Confinement by zero-point motion across flat valleys

A particle in four dimensions has H = −∇² + V with V = 18x²y² + 2x²u² + 18y²z² + 2y²u² + 2z²u² (ħ²/2m = 1). E₀ is its lowest energy. V vanishes along every axis. Show that the spectrum is discrete all the same, and enclose E₀.

Bounds are rounded outwards (lower ones down, upper ones up), and the constant 1.018 is rounded down. Percentage gaps come from the rounded numbers as printed.

Split each term 2kx²y² of V into equal halves. One borrows a share s of y's kinetic energy, with −s∂²/∂y² + kx²y² ≥ √(sk)|x|, and the other borrows likewise from x. What is left separates, and −μ∂²/∂x² + g|x| ≥ 1.018(μg²)^(1/3) by the first zero of Ai′. That operator has a discrete spectrum, so H has too.

Let x lend 1/4, y lend 9/64, z lend 1/4 and u lend 9/64 to each term that contains it. Then
  x: μ = 1 − 2(1/4) = 1/2, g = √((9/64)·9) + √((9/64)·1) = 9/8 + 3/8 = 3/2, μg² = 9/8
  y: μ = 1 − 3(9/64) = 37/64, g = √((1/4)·9) + √((1/4)·9) + √((9/64)·1) = 3/2 + 3/2 + 3/8 = 27/8, μg² = 26973/4096
  z: μ = 1 − 2(1/4) = 1/2, g = √((9/64)·9) + √((9/64)·1) = 9/8 + 3/8 = 3/2, μg² = 9/8
  u: μ = 1 − 3(9/64) = 37/64, g = √((1/4)·1) + √((9/64)·1) + √((1/4)·1) = 1/2 + 3/8 + 1/2 = 11/8, μg² = 4477/4096
so E₀ ≥ 1.018[(9/8)^(1/3) + (26973/4096)^(1/3) + (9/8)^(1/3) + (4477/4096)^(1/3)] > 5.07.

Upper bound. Let ψ² be Gaussian with variances (α, β, δ, ε) and mean 0, so that its kinetic energy is 1/(4α) + 1/(4β) + 1/(4δ) + 1/(4ε). Here ⟨V⟩ = 18αβ + 2αε + 18βδ + 2βε + 2δε. With α = 1/4, β = 1/8, δ = 1/4 and ε = 1/2, E₀ ≤ (1 + 2 + 1 + 1/2) + (9/16 + 1/4 + 9/16 + 1/8 + 1/4) = 25/4 = 6.25.

So 5.07 ≤ E₀ ≤ 6.25, a gap of 19% of the upper bound.